A sum of squares for the Ising model in a tilted field on an infinite comb

Each site has a spin ½ with Pauli matrices X, Y, Z, and a string is a product of these. H is the sum of h over all shifts of the site numbers by multiples of 2. Enclose the ground-state energy per cell, e₀, for
  (a) h = −2Z₁Z₂ − 3Z₁Z₃ − 2X₁ − 5X₂ − Z₁ − Z₂
  (b) h = Z₁Z₂ + 3Z₁Z₃ − 2X₁ − 2X₂ − Z₁ − Z₂
  (c) h = −3Z₁Z₂ − Z₁Z₃ − X₁ − 2X₂ − Z₁ − Z₂

Bounds are rounded outwards (lower ones down, upper ones up). Unless stated otherwise, percentages come from the rounded numbers as printed.

(a) Giving each term its own lowest eigenvalue, e₀ ≥ −14. The aim is to write the energy as a constant plus squares A†A, whose means cannot be negative. H is unchanged by shifts. Average the ground state over them, and write ≃ between operators that then have equal means. In A†A, two strings with real coefficients leave a cross term only if they commute, and a relative factor i reverses that. Take
  A₁ = 6 − 2Z₁Z₂ − 5X₂ − Z₂
    A₁² = 66 − 24Z₁Z₂ − 60X₂ − 12Z₂ + 4Z₁
  A₂ = 12 − 6Z₁Z₃ − 4X₃ − 5Z₃
    A₂² = 221 − 144Z₁Z₃ − 96X₃ − 120Z₃ + 60Z₁ ≃ 221 − 144Z₁Z₃ − 96X₁ − 60Z₁
Let W = 4A₁² + A₂², and compare it with the energy term by term:
operator | coefficient in W | in 48h
Z₁Z₂ | 4·(−24) = −96 | −96
Z₁Z₃ | −144 | −144
X₁ | −96 | −96
X₂ | 4·(−60) = −240 | −240
Z₁ | 4·4 − 60 = −44 | −48
Z₂ | 4·(−12) = −48 | −48
1 | 4·66 + 221 = 485 | 0
So 48h ≃ W − 485 − 4Z₁. As ⟨W⟩ ≥ 0 and no string's mean exceeds 1 in size, e₀ ≥ (−485 − 4)/48 = −163/16 = −10.1875.

For an upper bound, take the state (unnormalized, with Z = 1 on ↑), repeated every two sites:
  7|↑↑⟩ + 4|↑↓⟩ + |↓↑⟩ + |↓↓⟩ on sites 1 and 2, with ⟨X₁⟩ = 22/67, ⟨Z₁⟩ = 63/67, ⟨X₂⟩ = 58/67, ⟨Z₂⟩ = ⟨Z₁Z₂⟩ = 33/67
A term's mean is the product of its parts' means in the blocks. This gives ⟨h⟩ = −2·(33/67) − 3·(63/67)·(63/67) − 2·(22/67) − 5·(58/67) − 63/67 − 33/67 ≤ −10.0554.

Hence −10.1875 ≤ e₀ ≤ −10.0554, a gap of 1.3% of the trial energy's depth below the spectrum's mean (at 0). A ring of 12 sites gives −10.089 (uncertified). Of the unrounded lower bound's slack in that ring, in shares rounded to add up, the squares in turn hold 12%, 85%, and the leftover terms 3%.

(b) Term by term, e₀ ≥ −10. Average as before. Take
  A₁ = 7 + 3Z₁Z₂ − 6X₂ − Z₁ − Z₂ − 2iY₂
    A₁†A₁ = 100 + 44Z₁Z₂ − 80X₂ − 20Z₁ − 44Z₂
  A₂ = 7X₃ − 2X₅ − 7iZ₁Y₃ − 2Z₁Z₅
    A₂†A₂ = 106 − 28X₃X₅ + 98Z₁Z₃ − 28Z₁X₃Z₅ ≃ 106 − 28X₁X₃ + 98Z₁Z₃ − 28Z₁X₃Z₅
  A₃ = 10 + 7Z₃Z₅ − 7X₃ − 2X₅ − Z₅ − iY₃ + 2iZ₁Y₃
    A₃†A₃ = 208 + 140Z₃Z₅ − 140X₃ − 40X₅ − 20Z₅ − 28Z₃ + 28Z₁X₃Z₅ + 28X₃X₅ + 28Z₁Z₃ − 4Z₁ ≃ 208 + 168Z₁Z₃ − 180X₁ − 52Z₁ + 28Z₁X₃Z₅ + 28X₁X₃
Let W = 2A₁†A₁ + A₂†A₂ + A₃†A₃:
operator | in W | in 90h
Z₁Z₂ | 2·44 = 88 | 90
Z₁Z₃ | 98 + 168 = 266 | 270
X₁ | −180 | −180
X₂ | 2·(−80) = −160 | −180
Z₁ | 2·(−20) − 52 = −92 | −90
Z₂ | 2·(−44) = −88 | −90
X₁X₃ | −28 + 28 = 0 | 0
Z₁X₃Z₅ | −28 + 28 = 0 | 0
1 | 2·100 + 106 + 208 = 514 | 0
So 90h ≃ W − 514 + 2Z₁Z₂ + 4Z₁Z₃ − 20X₂ + 2Z₁ − 2Z₂. Thus e₀ ≥ (−514 − 2 − 4 − 20 − 2 − 2)/90 = −272/45 ≥ −6.0445.

For an upper bound, take these blocks side by side, repeated every four sites:
  2|↑⟩ + |↓⟩ on site 2, with ⟨X₂⟩ = 4/5, ⟨Z₂⟩ = 3/5
  |↑↑⟩ + 6|↑↓⟩ + |↓↓⟩ on sites 3 and 5, with ⟨X₃⟩ = ⟨X₅⟩ = 6/19, ⟨Z₃⟩ = 18/19, ⟨Z₅⟩ = −18/19, ⟨Z₃Z₅⟩ = −17/19
  |↑⟩ + |↓⟩ on site 4, with ⟨X₄⟩ = 1, ⟨Z₄⟩ = 0
The terms of h and of its shift by 2 give e₀ ≤ [(−18/19)·(3/5) + 3·(−18/19)·(18/19) − 2·(6/19) − 2·(4/5) + 18/19 − 3/5 + 3·(−17/19) − 2·(6/19) − 2 − 18/19]/2 ≤ −5.7041.

Hence −6.0445 ≤ e₀ ≤ −5.7041, a gap of 6.0% of the trial energy's depth below the spectrum's mean (at 0). A ring of 12 sites gives −5.751. The squares hold 9%, 27%, 34%, and the leftover terms 30%.

(c) Term by term, e₀ ≥ −9. Average as before. Take
  A₁ = 5 − 3Z₁Z₂ − 2X₂ − Z₂
    A₁² = 39 − 30Z₁Z₂ − 20X₂ − 10Z₂ + 6Z₁
  A₂ = 3Z₁Z₂ − 2Z₂ − iY₁Z₂ − Z₂Z₃
    A₂†A₂ = 15 − 12Z₁ − 6X₁ − 6Z₁Z₃ + 4Z₃ ≃ 15 − 8Z₁ − 6X₁ − 6Z₁Z₃
Let W = 3A₁² + 5A₂†A₂:
operator | in W | in 30h
Z₁Z₂ | 3·(−30) = −90 | −90
Z₁Z₃ | 5·(−6) = −30 | −30
X₁ | 5·(−6) = −30 | −30
X₂ | 3·(−20) = −60 | −60
Z₁ | 3·6 + 5·(−8) = −22 | −30
Z₂ | 3·(−10) = −30 | −30
1 | 3·39 + 5·15 = 192 | 0
So 30h ≃ W − 192 − 8Z₁. Thus e₀ ≥ (−192 − 8)/30 = −20/3 ≥ −6.6667.

For an upper bound, start from the uniform mixture with Z₁ = Z₁Z₂ = 1, repeated every two sites. With c = cos θ and s = sin θ, U = exp(iθG/2) has U†PU = cP + i·sPG if P anticommutes with G. Apply U, with all its repeats, in turn for
  G = Z₁Y₂, c₁ = 15/17, s₁ = −8/17
  G = Y₁, c₂ = 40/41, s₂ = −9/41
Only products of the fixed strings have nonzero means in the starting state, so ⟨Z₁Z₂⟩ = c₁c₂ = 600/697, ⟨Z₁Z₃⟩ = c₂² = 1600/1681, ⟨X₁⟩ = −s₂ = 9/41, ⟨X₂⟩ = −s₁ = 8/17, ⟨Z₁⟩ = c₂ = 40/41, ⟨Z₂⟩ = c₁ = 15/17. This gives ⟨h⟩ = −3·(600/697) − 1600/1681 − 9/41 − 2·(8/17) − 40/41 − 15/17 ≤ −6.5529.

Hence −6.6667 ≤ e₀ ≤ −6.5529, a gap of 1.7% of the trial energy's depth below the spectrum's mean (at 0). A ring of 12 sites gives −6.566. The squares hold 53%, 42%, and the leftover terms 5%.